Freezing one spin at a time: a lower bound for a 12-site piece of the triangular lattice in the Hubbard model

The sites, with one orbital each, lie on a triangular grid:

 1   2
   3   4   5   6   7
         8   9  10  11
                  12

The 20 nearest-neighbour bonds are 1–2–…–7, 8–9–10–11–12, 1–3, 2–4, 4–8, 5–8, 5–9, 6–9, 6–10, 7–10, 7–11 and 10–12. The Hamiltonian is H = −t Σ hᵢⱼ + U Σ nᵢ↑nᵢ↓, where hᵢⱼ = Σσ (c†ᵢσ cⱼσ + h.c.) hops along a bond. Here t = 1 and U = 3, so energies are in units of t.

We bound E₀, the lowest energy of this finite lattice model with 10 electrons, from below using only 12×12 matrices.

Bounds are rounded outwards (lower ones down, upper ones up), unless marked “about”. Gaps and percentages come from the printed numbers.

The one-electron levels are −3.643, −2.801, −2.015, −0.679, −0.087, 0.523, 0.749, 1, 1.259, 1.635, 1.911 and 2.148, so 10 free electrons close a shell below a gap of 0.610. Minimizing the one-body part and the interaction separately gives about −18.45. From above, the best determinant found, which breaks spin symmetry with |n↑ − n↓| up to 0.65, gives −12.225 and a Lanczos vector of spin 0 over 627,264 determinants gives E₀ ≤ −13.368, a correlation energy of 1.143.

Every multiplet has a state with five electrons of each spin. Write H = H↑ + H↓, where H↑ has the up spins' one-body terms and half of the interaction. The down electrons don't move in H↑ (a Falicov–Kimball model), so its minimum is found by freezing them on five sites, raising those by 1.5, and filling the lowest five levels. H↓ has the same minimum. There are 792 patterns, in 582 symmetry classes, and all were bounded in interval arithmetic in 0.02 s. These are the lowest eight and the highest two. A bond is cut if just one of its ends holds a frozen electron.

frozen on | equivalent patterns | bonds cut | moving electrons there | energy ≥
{2, 3, 5, 8, 10} | 1 | 14 | 1.04 | −7.2192
{2, 3, 5, 8, 11} | 1 | 12 | 1.04 | −7.1907
{2, 3, 6, 8, 11} | 1 | 14 | 0.99 | −7.1816
{2, 5, 8, 10, 11} | 2 | 14 | 1.04 | −7.1815
{2, 5, 6, 8, 11} | 2 | 13 | 0.99 | −7.1772
{2, 3, 5, 10, 11} | 1 | 14 | 1.07 | −7.1766
{2, 3, 8, 10, 11} | 1 | 13 | 1.05 | −7.1709
{2, 5, 6, 8, 10} | 2 | 13 | 1.03 | −7.1687
{4, 6, 7, 8, 12} | 1 | 12 | 1.00 | −6.3234
{4, 6, 7, 11, 12} | 1 | 10 | 1.36 | −6.2947

With {2, 3, 5, 8, 10} frozen, the filled levels are −3.130, −2.128, −1.429, −0.481 and −0.051, and the next is 0.839. Before rounding, the filled levels add up to the table's first energy, so E₀ ≥ 2×(−7.2192) = −14.4384. That closes 79% of the distance from −18.45 to the upper bound and leaves 94% of the correlation energy.

Nothing yet makes the frozen and the moving electrons share one density, as the two spins do at Sᶻ = 0 in any multiplet. Adding Σ wᵢ(nᵢ↑ − nᵢ↓) to H↑ and subtracting it from H↓ leaves H unchanged, and keeps the halves mirror images. A moving electron now pays wᵢ and a frozen one −wᵢ. The table gives mean densities per spin and site for the pattern above, each rounded on its own, and tuned values of w, with w₁ = 0.

equivalent sites | frozen | moving | trial state | w
1 | 0 | 0.68 | 0.45 | 0
2, 3 | 1 | 0.21 | 0.35 | −0.09
4 | 0 | 0.67 | 0.46 | 0.08
5 | 1 | 0.21 | 0.37 | −0.07
6 | 0 | 0.44 | 0.45 | 0.08
7 | 0 | 0.61 | 0.47 | 0.03
8 | 1 | 0.20 | 0.41 | −0.02
9 | 0 | 0.54 | 0.45 | 0.05
10 | 1 | 0.21 | 0.38 | −0.04
11 | 0 | 0.43 | 0.42 | −0.02
12 | 0 | 0.59 | 0.46 | 0.1

lowest patterns now | bonds cut | filled levels' sum ≥ | Σw over the pattern | energy ≥
{1, 4, 5, 9, 10} | 13 | −6.9550 | 0.02 | −6.9750
{2, 5, 7, 9, 12} | 14 | −6.9530 | 0.02 | −6.9730
{1, 4, 6, 8, 11} | 14 | −6.8504 | 0.12 | −6.9704
{1, 2, 4, 9, 10} | 12 | −6.9694 | 0 | −6.9694
{2, 6, 8, 10, 11} | 14 | −7.0589 | −0.09 | −6.9689
{1, 4, 5, 9, 12} | 12 | −6.8079 | 0.16 | −6.9679

So E₀ ≥ 2×(−6.9750) = −13.9500, and the gap shrinks by 46%, to 51% of the correlation energy. For other U and electron numbers N the same steps give:

U | N | a lowest pattern at w = 0 | bonds cut | E₀ ≥ | with tuned w | E₀ ≤ (determinant)
−4 | 10 | {1, 4, 7, 9, 12} | 15 | −31.156 | −30.386 | −28.400
0.5 | 10 | {2, 3, 5, 8, 10} | 14 | −17.648 | −17.435 | −17.367
2 | 10 | {2, 3, 5, 8, 10} | 14 | −15.572 | −15.062 | −14.155
4 | 10 | {2, 3, 5, 8, 10} | 14 | −13.481 | −13.067 | −10.723
8 | 10 | {1, 2, 6, 8, 11} | 13 | −11.104 | −10.807 | −7.547
16 | 10 | {1, 2, 6, 8, 11} | 13 | −9.317 | −8.891 | −5.436
3 | 4 | {1, 12} | 4 | −12.549 | −12.160 | −11.799
3 | 6 | {1, 6, 12} | 8 | −15.695 | −15.193 | −14.597
3 | 8 | {1, 7, 9, 12} | 11 | −15.744 | −15.454 | −14.287
3 | 12 | {2, 3, 5, 9, 10, 11} | 14 | −11.778 | −10.824 | −8.672
3 | 14 | {2, 3, 4, 6, 9, 10, 11} | 12 | −6.786 | −6.266 | −4.320
3 | 16 | {4, 5, 6, 7, 8, 9, 10, 11} | 4 | −0.630 | 0.155 | 1.617